Model of an ion on its carrier and first blue sideband with a Stark term: lowest level of a sector

A doublet (σz = ±1, σ₊ = σ₋† = |↑⟩⟨↓|) couples to an untruncated oscillator a. In units of a's quantum,
H = a†a + 0.5σz − 0.5σz a†a + 0.5(σ₊ + σ₋) + 0.4(a†σ₊ + aσ₋).
Enclose the lowest energy E among the states that H connects to |0,↑⟩ (no quanta).

Bounds are rounded outwards (lower ones down, upper ones up). Gaps, misses and percentage errors come from the printed numbers.

aσ₋ annihilates |0,↑⟩, and σ₋ and a†σ₊ alternately generate |0,↑⟩, |0,↓⟩, |1,↑⟩, |1,↓⟩, |2,↑⟩, …. In this chain d(n) = ⟨n|H|n⟩ and β(n) = ⟨n−1|H|n⟩², counting sites from 0.
|j,↑⟩: d(2j) = j + 0.5 − 0.5j = 0.5j + 0.5, β(2j) = 0.16j.
|j,↓⟩: d(2j+1) = j − 0.5 + 0.5j = 1.5j − 0.5, β(2j+1) = 0.25.
Thus d = 0.5, −0.5, 1, 1, 1.5, 2.5, 2, 4, … and β = 0, 0.25, 0.16, 0.25, 0.32, 0.25, 0.48, 0.25, ….

For any weight q > 0, a link can lower the energy by at most qψ(n)² + (β/q)ψ(n−1)², by a completed square. So H ≥ diag R, with R(n) = d(n) − q(n) − β(n+1)/q(n+1) and q(0) = 0. The weights q(2j) = 0.5j and q(2j+1) = 0.2 give
R(2j) = 0.5j + 0.5 − 0.5j − 1.25 = −0.75,
R(2j+1) = 1.5j − 0.5 − 0.2 − 0.32 = 1.5j − 1.02.
So R = −0.75, −1.02, −0.75, 0.48, −0.75, … and E ≥ R(1) = −1.02.

Now keep sites 0 to 4 exact. For the tail, q(2j) = 0.4j and q(2j+1) = 1.25 give
R(2j) = 0.5j + 0.5 − 0.4j − 0.2 = 0.1j + 0.3,
R(2j+1) = 1.5j − 0.5 − 1.25 − 0.4 = 1.5j − 2.15.
Beyond site 4, R(n) ≥ R(6) = 0.6 ≥ x = −0.7914, so there the pivots of H − x, eliminated inwards by p(n) = d(n) − x − β(n+1)/p(n+1), are at least q(n). From q(5) = 1.25, rounding down:
p(4): 2.2914 − 0.25/1.25 → 2.0914
p(3): 1.7914 − 0.32/2.0914 → 1.6383
p(2): 1.7914 − 0.25/1.6383 → 1.6388
p(1): 0.2914 − 0.16/1.6388 → 0.1937
p(0): 1.2914 − 0.25/0.1937 → 0.0007
All are positive, so E ≥ −0.7914. The state ψ = (19, −50, 12, −4, 1) has Σψ² = 3022 and Σdψ² = 180.5 − 1250 + 144 + 16 + 1.5 = −908, and the links subtract 2(950√0.25 + 600√0.16 + 48√0.25 + 4√0.32) ≥ 1482.52, so ⟨H⟩ ≤ (−908 − 1482.52)/3022 ≤ −0.791.

The coupling lowers the level by S = d(1) − E ≈ 0.291. Each row is a separate certificate, whose pivots keep more digits than the worked ones.
last site kept | lower (pivots) | upper (chain cut there) | gap/S | time
1 | −1.07 | −0.70 | 1.3 | 3 ms
2 | −0.7937 | −0.7843 | 0.032 | 3 ms
3 | −0.7926 | −0.7906 | 0.0069 | 3 ms
4 | −0.791252 | −0.791191 | 2.1e-4 | 3 ms
6 | −0.79121441 | −0.79121430 | 3.8e-7 | 3 ms
7 | −0.7912143348 | −0.7912143324 | 8.2e-9 | 2 ms

The bound −1.02 misses by 79% of S, of which 23% is ⟨R⟩ − R(1) and 77% the dropped squares. Uncertified, ⟨a†a⟩ ≈ 0.0541 and ⟨σz⟩ ≈ −0.655.

Second-order perturbation theory about site 1 gives −0.5 − 0.25/1 − 0.16/1.5 ≈ −0.85667, which is too low by 22% of S.

With the couplings scaled by λ, new round weights, and the miss and S taken from each row's upper bound:
λ | bound from the least R | E | its miss/S
0.25 | −0.5450 | [−0.5220, −0.5219] | 105%
0.5 | −0.6425 | [−0.5836, −0.5835] | 71%
1.5 | −1.520 | [−1.066, −1.065] | 81%
2 | −2.180 | [−1.379, −1.378] | 91%
3 | −3.98 | [−2.09, −2.08] | 120%